Ground-state bootstrap of a pair of quartic oscillators

On the whole of ℝ², with ħ = 1, H = ½(p_x² + p_y²) + V and
  V = 0.5(x² + y²) + (x⁴ + y⁴) + (x − y)² − 0.1x.
Bound the ground energy E₀ on both sides.

Bounds, including derived ones, are rounded outwards (lower ones down, upper ones up). Widths, growth factors and percentages come from the printed numbers, and keep two significant digits.

Expanded, V = x⁴ + y⁴ + 1.5x² − 2xy + 1.5y² − 0.1x. The partial derivatives of V are
  V_x = 4x³ + 3x − 2y − 0.1
  V_y = 4y³ − 2x + 3y
Stationarity, ⟨[H, O]⟩ = 0, gives
  O = xp_x: ⟨p_x²⟩ = 4⟨x⁴⟩ + 3⟨x²⟩ − 2⟨xy⟩ − 0.1⟨x⟩
  O = yp_y: ⟨p_y²⟩ = 4⟨y⁴⟩ − 2⟨xy⟩ + 3⟨y²⟩
  O = p_x: 4⟨x³⟩ + 3⟨x⟩ − 2⟨y⟩ − 0.1 = 0
  O = p_y: 4⟨y³⟩ − 2⟨x⟩ + 3⟨y⟩ = 0
So E₀ = ⟨ε⟩, with ε = 3x⁴ + 3y⁴ + 3x² − 4xy + 3y² − 0.15x.

Every state has ⟨O†O⟩ ≥ 0, and the ground state also has ⟨O†[H, O]⟩ ≥ 0, as O cannot lower its energy. For O = ∂_x + W, with a polynomial W, these are ⟨P⟩ ≥ 0 and ⟨N⟩ ≥ 0, where
  P = xV_x + W² − W_x, N = ½V_xx − 2WV_x + 0.5|∇W|², and likewise in the other variables.

From below:
  O = ∂_x + 2x − 0.5y: P₁ = 4x⁴ + 7x² − 4xy + 0.25y² − 0.1x − 2
  O = ∂_y − 0.5x + 2y: P₂ = 4y⁴ + 0.25x² − 4xy + 7y² − 2
  ε − 0.5P₁ − 0.5P₂ = x⁴ + y⁴ − 0.625x² − 0.625y² − 0.1x + 2
This equals 1.74 + vᵀGv, where the positive pivots of G's Gaussian elimination show that it is a sum of squares:
  v = (y², x², x, 1), G = [1, 0, 0, −0.3125; 0, 1, 0, −0.36; 0, 0, 0.095, −0.05; −0.3125, −0.36, −0.05, 0.26], pivots ≈ 1.0, 1.0, 0.095, 0.0064
Hence E₀ ≥ 1.74.

From above:
  O = ∂_x + 2.8x + 0.1y: N₃ = −22.4x⁴ − 0.8x³y − 10.8x² + 10.6xy + 0.4y² + 0.56x + 0.02y + 5.425
  O = ∂_y + 0.1x + 2.8y: N₄ = −0.8xy³ − 22.4y⁴ + 0.4x² + 10.6xy − 10.8y² + 5.425
  −ε − 0.2N₃ − 0.2N₄ = 1.48x⁴ + 0.16x³y + 0.16xy³ + 1.48y⁴ − 0.92x² − 0.24xy − 0.92y² + 0.038x − 0.004y − 2.17
This equals −2.53 + vᵀGv:
  v = (y², xy, x², y, x, 1), G = [1.48, 0.08, −0.08, 0, −0.026, −0.48; 0.08, 0.16, 0.08, 0.026, −0.005, −0.088; −0.08, 0.08, 1.48, 0.005, 0, −0.48; 0, 0.026, 0.005, 0.04, −0.032, −0.002; −0.026, −0.005, 0, −0.032, 0.04, 0.019; −0.48, −0.088, −0.48, −0.002, 0.019, 0.36], pivots ≈ 1.5, 0.16, 1.4, 0.036, 0.012, 0.0060
Hence E₀ ≤ 2.53.

Give weight 1 to x and y and weight 2 to each momentum. Both conditions, for all O up to a total weight, and stationarity, for products of two such O, form a semidefinite program in the moments. Its least and greatest ⟨H⟩ bound E₀, and its duals are checked exactly. The width between the bounds is relative to the zero-point energy, E₀ − min V ≈ 2.04.

constraints | free moments | lower | upper | width | seconds
⟨V⟩ with position moments only | 14 | −0.0030 | none | — | 0.02
weight 2, without ⟨O†[H, O]⟩ ≥ 0 | 11 | 1.80 | none | — | 0.02
weight 2 (8 operators) | 17 | 1.80 | 2.42 | 0.30 | 0.03
weight 3 (16 operators) | 35 | 2.0333 | 2.050 | 0.0082 | 0.1
weight 4 (30 operators) | 52 | 2.0343784 | 2.03450 | 6.0×10⁻⁵ | 0.5
weight 5 (50 operators) | 85 | 2.03438187 | 2.03438196 | 4.4×10⁻⁸ | 2

Trial states give E₀ ≤ 2.076 (Hartree product) and E₀ ≤ 2.03438189 (44 oscillator states a variable). The bootstrap's upper bound passes the first at weight 3.

With constraints left out at weight 4, each bound's distance from the opposite end of the best interval, [2.03438187, 2.03438189], grows by the factor in brackets:

restriction | lower | upper
momenta appear in no product | 2.0305 (×1100) | 2.31 (×2300)
no O above weight 2 mixes variables | 2.034303 (×23) | 2.03484 (×3.9)
⟨O†O⟩ only to weight 3 | 2.03358 (×230) | 2.0376 (×27)
no O of weight 4 acts on x | 2.03384 (×160) | 2.0422 (×66)
no O of weight 4 acts on y | 2.03384 (×160) | 2.0422 (×66)

The same constraints bound other means. The further columns are uncertified.

mean of | certified at weight 4 | a loose optimum at weight 2, without ⟨O†[H, O]⟩ ≥ 0 | Hartree product state
x | [0.02099, 0.02108] | 0.018 | 0.021
y | [0.007639, 0.007719] | 0.0056 | 0.0080
x² | [0.22533, 0.22544] | 0.27 | 0.22
y² | [0.22500, 0.22512] | 0.27 | 0.22
xy | [0.04258, 0.04267] | 0.071 | 0.00017
x⁴ | [0.14293, 0.14303] | 0.075 | 0.13
p_x² | [1.16064, 1.16080] | 0.98 | 1.17

The covariance of x and y is in [0.04241, 0.04251], so they are correlated. The variance of y is at least 0.224, so the dipole sum rule makes its polarizability at least 4 × 0.224² ≥ 0.200. A Gaussian with variances 0.21 and 0.21, centred at (0.02, 0.01), gives E₀ ≤ 2.0841, above the best upper bound by 2.4% of the zero-point energy.